Which excitation classes a density-matrix bound needs: isocyanic acid (HNCO), (6e, 6o)

The model geometry is planar Cs, with these bond lengths in Å: C–N 1.21; C–O 1.16; N–H 0.99. Angles: N–C–O 180°, H–N–C 133°. H is the Coulomb Hamiltonian of 6 electrons in the 6 natural orbitals of a ¹A′ CASSCF/cc-pVDZ solution, with 8 inner orbitals (7 a′, 1 a″) kept full. This finite model is defined by its integrals in double precision, and its lower bounds say nothing about the continuum.

Orbitals (Cs labels; main atomic weights):
1 (a′): σ(C–N); N 2p 40%, C 2p 25%, C 2s 18%
2 (a′): mixed; N 2p 71%, C 2p 14%
3 (a″): π(C–N); N 2p 73%, C 2p 21%
4 (a″): π*(C–N, C–O); C 2p 51%, N 2p 25%, non-valence 12%
5 (a′): in-plane π*(C–N, C–O); C 2p 49%, N 2p 17%, non-valence 19%
6 (a′): σ*(C–N); C 2s 40%, N 2p 24%, N 2s 18%

The determinant Φ with occupations |222000⟩ lies at −167.7732 hartree. E is H's lowest singlet eigenvalue, in millihartree (mEh) from there, and −E will be called the correlation energy. If operators are sorted by whether each index is filled or empty in Φ, which classes tighten the lower bound?

Energy bounds are rounded outwards (lower ones down, upper ones up). The gaps and percentages that follow come from the printed numbers.

⟨H⟩ is linear in the one- and two-electron density matrices (the moments), so its minimum under conditions that every state obeys is a lower bound, here certified in interval arithmetic. The minimizing moments are called the optimum. With annihilators a, occupations n = a†a and their total N, ⟨B†B⟩ ≥ 0 for any linear combination B of monomials aa (D), a†a† (Q) or a†a (G). For aaa (T1) or a†aa (T2), the three-electron terms cancel in ⟨B†B + BB†⟩ ≥ 0. The moments are spin-invariant, and obey the sum rules ⟨X(N − 6)⟩ = ⟨XS_z⟩ = 0 for X = 1 or a†a.

Full CI (95 ¹A′ functions) gives a state Ψ with the leading weights |222000⟩ 0.956, |211110⟩ 0.012, |220200⟩ 0.0089, |202020⟩ 0.0079, |121101⟩ 0.0060, |112011⟩ 0.0045 and occupations 1.983, 1.965, 1.962, 0.038, 0.034, 0.018. Ψ proves E ≤ −93.865 and is numerically exact, so a lower bound's gap to that is its own slack. DQG gives E ≥ −97.11 in 0.05 s, a gap of 3.245 mEh, or 3.5% of the correlation energy.

Write o for an annihilator on the filled orbitals 1, 2 and 3, and v for one on the empty 4, 5 and 6. The column Φ has ⟨B†B⟩, or ⟨B†B + BB†⟩, in Φ for a monomial B on distinct spin orbitals. Moments are uncertified. Barring one class of monomials from the B of DQG gives:
class | monomials | Φ | E ≥ without it | factor on the gap
oo (D) | C(6,2) = 15 | 1 | −100.57 | ×2.07
ov (D) | 6×6 = 36 | 0 | −97.16 | ×1.02
vv (D) | C(6,2) = 15 | 0 | −100.57 | ×2.07
o†o† (Q) | C(6,2) = 15 | 0 | −101.01 | ×2.20
o†v† (Q) | 6×6 = 36 | 0 | −97.47 | ×1.11
v†v† (Q) | C(6,2) = 15 | 1 | −101.01 | ×2.20
o†o (G) | 6×6 = 36 | 0 | −104.74 | ×3.35
o†v (G) | 6×6 = 36 | 0 | −528 | ×134
v†o (G) | 6×6 = 36 | 1 | −525 | ×133
v†v (G) | 6×6 = 36 | 0 | −104.16 | ×3.17

Without vv, the optimum violates D, for example on orbitals 2 [mixed], 5 [in-plane π*(C–N, C–O)] and 6 [σ*(C–N)]. Take B₁ = a₂↓a₂↑, B₂ = a₅↓a₅↑ and B₃ = a₆↓a₆↑.
rounded mean of | Ψ | optimum
B₁†B₁ = n₂↑n₂↓ | 0.9742 | 0.9742
B₂†B₂ = n₅↑n₅↓ | 0.0088 | 0.0091
B₃†B₃ = n₆↑n₆↓ | 0.0032 | 0.0041
B₁†B₂ = a†₂↑a†₂↓a₅↓a₅↑ | −0.0900 | −0.1017
B₁†B₃ = a†₂↑a†₂↓a₆↓a₆↑ | −0.0146 | −0.0397
B₂†B₃ = a†₅↑a†₅↓a₆↓a₆↑ | 0.0021 | −0.0023
For B = B₁ + 5B₂ + 4B₃, the last column gives ⟨B†B⟩ = 0.9742 + 25×0.0091 + 16×0.0041 − 10×0.1017 − 8×0.0397 − 40×0.0023 = −0.1593, against 0.3126 in Ψ.

Without o†o†, the optimum violates Q, for example on orbitals 2 [mixed] and 5 [in-plane π*(C–N, C–O)]. Take B₁ = a†₅↑a†₅↓ and B₂ = a†₂↑a†₂↓.
rounded mean of | Ψ | optimum
B₁†B₁ = (1−n₅↑)(1−n₅↓) = 1 − n₅↑ − n₅↓ + n₅↑n₅↓ | 0.9745 | 0.9753
B₂†B₂ = (1−n₂↑)(1−n₂↓) = 1 − n₂↑ − n₂↓ + n₂↑n₂↓ | 0.0091 | 0.0079
B₁†B₂ = a₅↓a₅↑a†₂↑a†₂↓ = a†₂↑a†₂↓a₅↓a₅↑ | −0.0900 | −0.1027
In the last column the cross term's size exceeds the Cauchy–Schwarz limit √(0.9753×0.0079) = 0.0878. For B = B₁ + 8B₂, ⟨B†B⟩ = 0.9753 + 64×0.0079 − 16×0.1027 = −0.1623, against 0.1169 in Ψ.

Without o†v, the optimum violates G, for example on orbitals 1 [σ(C–N)], 3 [π(C–N)], 4 [π*(C–N, C–O)] and 6 [σ*(C–N)]. Take B₁ = a†₄↑a₃↑, B₂ = a†₄↓a₃↓ and B₃ = a†₁↑a₆↑.
rounded mean of | Ψ | optimum
B₁†B₁ = n₃↑(1−n₄↑) = n₃↑ − n₃↑n₄↑ | 0.980 | 0.915
B₂†B₂ = n₃↓(1−n₄↓) = n₃↓ − n₃↓n₄↓ | 0.980 | 0.915
B₃†B₃ = (1−n₁↑)n₆↑ = n₆↑ − n₁↑n₆↑ | 0.008 | 0.084
B₁†B₂ = a†₃↑a₄↑a†₄↓a₃↓ = −a†₃↑a†₄↓a₄↑a₃↓ | 0.008 | 0.001
B₁†B₃ = a†₃↑a₄↑a†₁↑a₆↑ = −a†₁↑a†₃↑a₆↑a₄↑ | 0.027 | 0.277
B₂†B₃ = a†₃↓a₄↓a†₁↑a₆↑ = −a†₁↑a†₃↓a₆↑a₄↓ | 0.046 | 0.277
For B = B₁ + B₂ − 3B₃, the last column gives ⟨B†B⟩ = 0.915 + 0.915 + 9×0.084 + 2×0.001 − 6×0.277 − 6×0.277 = −0.736, against 1.610 in Ψ.

Now add one three-index class to DQG. An eigenvalue is the least value of a condition's mean square over B with coefficients of norm 1, here at the DQG optimum (– if above −10⁻⁵).
class | monomials | Φ | eigenvalue | E ≥ | gap closed
ooo (T1) | C(6,3) = 20 | 1 | – | −97.11 | 0%
oov (T1) | C(6,2)×6 = 90 | 0 | −0.0033 | −96.18 | 29%
ovv (T1) | 6×C(6,2) = 90 | 0 | −0.0032 | −96.29 | 25%
vvv (T1) | C(6,3) = 20 | 1 | – | −97.11 | 0%
o†oo (T2) | 6×C(6,2) = 90 | 0 | – | −97.11 | 0%
o†ov (T2) | 6×6×6 = 216 | 0 | −0.0017 | −96.30 | 25%
o†vv (T2) | 6×C(6,2) = 90 | 1 | – | −97.11 | 0%
v†oo (T2) | 6×C(6,2) = 90 | 1 | – | −97.11 | 0%
v†ov (T2) | 6×6×6 = 216 | 0 | −0.0018 | −96.26 | 26%
v†vv (T2) | 6×C(6,2) = 90 | 0 | – | −97.11 | 0%

Within oov, the DQG optimum violates T1, for example on orbitals 1 [σ(C–N)], 2 [mixed], 5 [in-plane π*(C–N, C–O)] and 6 [σ*(C–N)]. Take B₁ = a₆↓a₂↑a₁↑ and B₂ = a₅↑a₂↓a₂↑ (braces are anticommutators).
rounded mean of | Ψ | DQG
{B₁†, B₁} = n₁↑n₂↑n₆↓ + (1−n₁↑)(1−n₂↑)(1−n₆↓) = 1 − n₁↑ − n₂↑ − n₆↓ + n₁↑n₂↑ + n₁↑n₆↓ + n₂↑n₆↓ | 0.0044 | 0.0044
{B₂†, B₂} = n₂↑n₂↓n₅↑ + (1−n₂↑)(1−n₂↓)(1−n₅↑) | 0.0007 | −0.0001
{B₁†, B₂} = −[n₂↑ + (1−n₂↑)]a†₁↑a†₆↓a₅↑a₂↓ = −a†₁↑a†₆↓a₅↑a₂↓ | 0.0006 | 0.0024
The last column's −0.0001 for B₂ is already impossible, and the cross term makes it worse. For B = B₁ − 2B₂, ⟨B†B + BB†⟩ = 0.0044 − 4×0.0001 − 4×0.0024 = −0.0056, against 0.0048 in Ψ. Alone, this 2×2 block gives E ≥ −97.08, closing 0.9% of the gap.

Two classes in the same B also bring their cross terms. The best six of the 21 pairs within T1 or T2:
pair | their separate shares | E ≥ | gap closed
o†oo with v†ov | 0% and 26% | −95.709 | 43%
o†ov with v†vv | 25% and 0% | −95.754 | 42%
oov with ovv | 29% and 25% | −95.96 | 35%
o†ov with v†ov | 25% and 26% | −95.96 | 35%
o†vv with v†ov | 0% and 26% | −96.01 | 34%
o†ov with v†oo | 25% and 0% | −96.02 | 34%

Across o†oo and v†ov, the DQG optimum violates T2, for example on orbitals 1 [σ(C–N)], 2 [mixed], 3 [π(C–N)], 4 [π*(C–N, C–O)], 5 [in-plane π*(C–N, C–O)] and 6 [σ*(C–N)]. Take B₁ = a†₃↓a₂↓a₂↑, B₂ = a†₄↓a₅↑a₂↓ and B₃ = a†₄↓a₆↑a₁↓, with {B₁†, B₃} = 0.
rounded mean of | Ψ | DQG
{B₁†, B₁} = n₂↑n₂↓(1−n₃↓) + (1−n₂↑)(1−n₂↓)n₃↓ = n₃↓ + n₂↑n₂↓ − n₂↑n₃↓ − n₂↓n₃↓ | 0.0210 | 0.0223
{B₂†, B₂} = n₂↓(1−n₄↓)n₅↑ + (1−n₂↓)n₄↓(1−n₅↑) | 0.0064 | 0.0051
{B₃†, B₃} = n₁↓(1−n₄↓)n₆↑ + (1−n₁↓)n₄↓(1−n₆↑) | 0.0043 | 0.0026
{B₁†, B₂} = −[n₂↓ + (1−n₂↓)]a†₂↑a†₄↓a₅↑a₃↓ = −a†₂↑a†₄↓a₅↑a₃↓ | 0.0101 | 0.0104
{B₂†, B₃} = [(1−n₄↓) + n₄↓]a†₂↓a†₅↑a₆↑a₁↓ = a†₂↓a†₅↑a₆↑a₁↓ | 0.0010 | 0.0026
For B = B₁ − 2B₂ + B₃, the last column gives ⟨B†B + BB†⟩ = 0.0223 + 4×0.0051 + 0.0026 − 4×0.0104 − 4×0.0026 = −0.0067, against 0.0065 in Ψ. Alone, this 3×3 block gives E ≥ −97.07, closing 1.2% of the gap.

Across o†ov and v†vv, the DQG optimum violates T2, for example on orbitals 1 [σ(C–N)], 2 [mixed], 5 [in-plane π*(C–N, C–O)] and 6 [σ*(C–N)]. Take B₁ = a†₆↓a₆↑a₅↓ and B₂ = a†₂↑a₆↑a₁↑.
rounded mean of | Ψ | DQG
{B₁†, B₁} = n₅↓n₆↑(1−n₆↓) + (1−n₅↓)(1−n₆↑)n₆↓ = n₆↓ + n₅↓n₆↑ − n₅↓n₆↓ − n₆↑n₆↓ | 0.0067 | 0.0046
{B₂†, B₂} = n₁↑(1−n₂↑)n₆↑ + (1−n₁↑)n₂↑(1−n₆↑) | 0.0013 | 0.0002
{B₁†, B₂} = [n₆↑ + (1−n₆↑)]a†₂↑a†₅↓a₆↓a₁↑ = a†₂↑a†₅↓a₆↓a₁↑ | 0.0010 | 0.0026
In the last column the cross term's size exceeds the Cauchy–Schwarz limit √(0.0046×0.0002) = 0.0010. For B = B₁ − 2B₂, ⟨B†B + BB†⟩ = 0.0046 + 4×0.0002 − 4×0.0026 = −0.0050, against 0.0079 in Ψ. Alone, this 2×2 block gives E ≥ −97.07, closing 1.2% of the gap.

From the best pair, classes are added according to the eigenvalue that they expose at the last optimum.
added | eigenvalue | spin-adapted operators | E ≥ | gap over −E | DQG gap closed | seconds
o†oo, v†ov | −0.0040 | 117 | −95.709 | 2.0% | 43% | 0.09
o†ov | −0.00029 | 198 | −95.582 | 1.8% | 47% | 0.3
o†vv | −0.00063 | 234 | −94.659 | 0.85% | 76% | 0.3
v†oo | −0.00034 | 270 | −94.378 | 0.55% | 84% | 0.4
v†vv | −0.00024 | 306 | −94.206 | 0.36% | 89% | 0.5
ooo, oov, ovv, vvv | not calculated | 396 | −94.206 | 0.36% | 89% | 0.6

With 30% of the operators, o†oo and v†ov bring 48% of what all of T1 and T2 bring.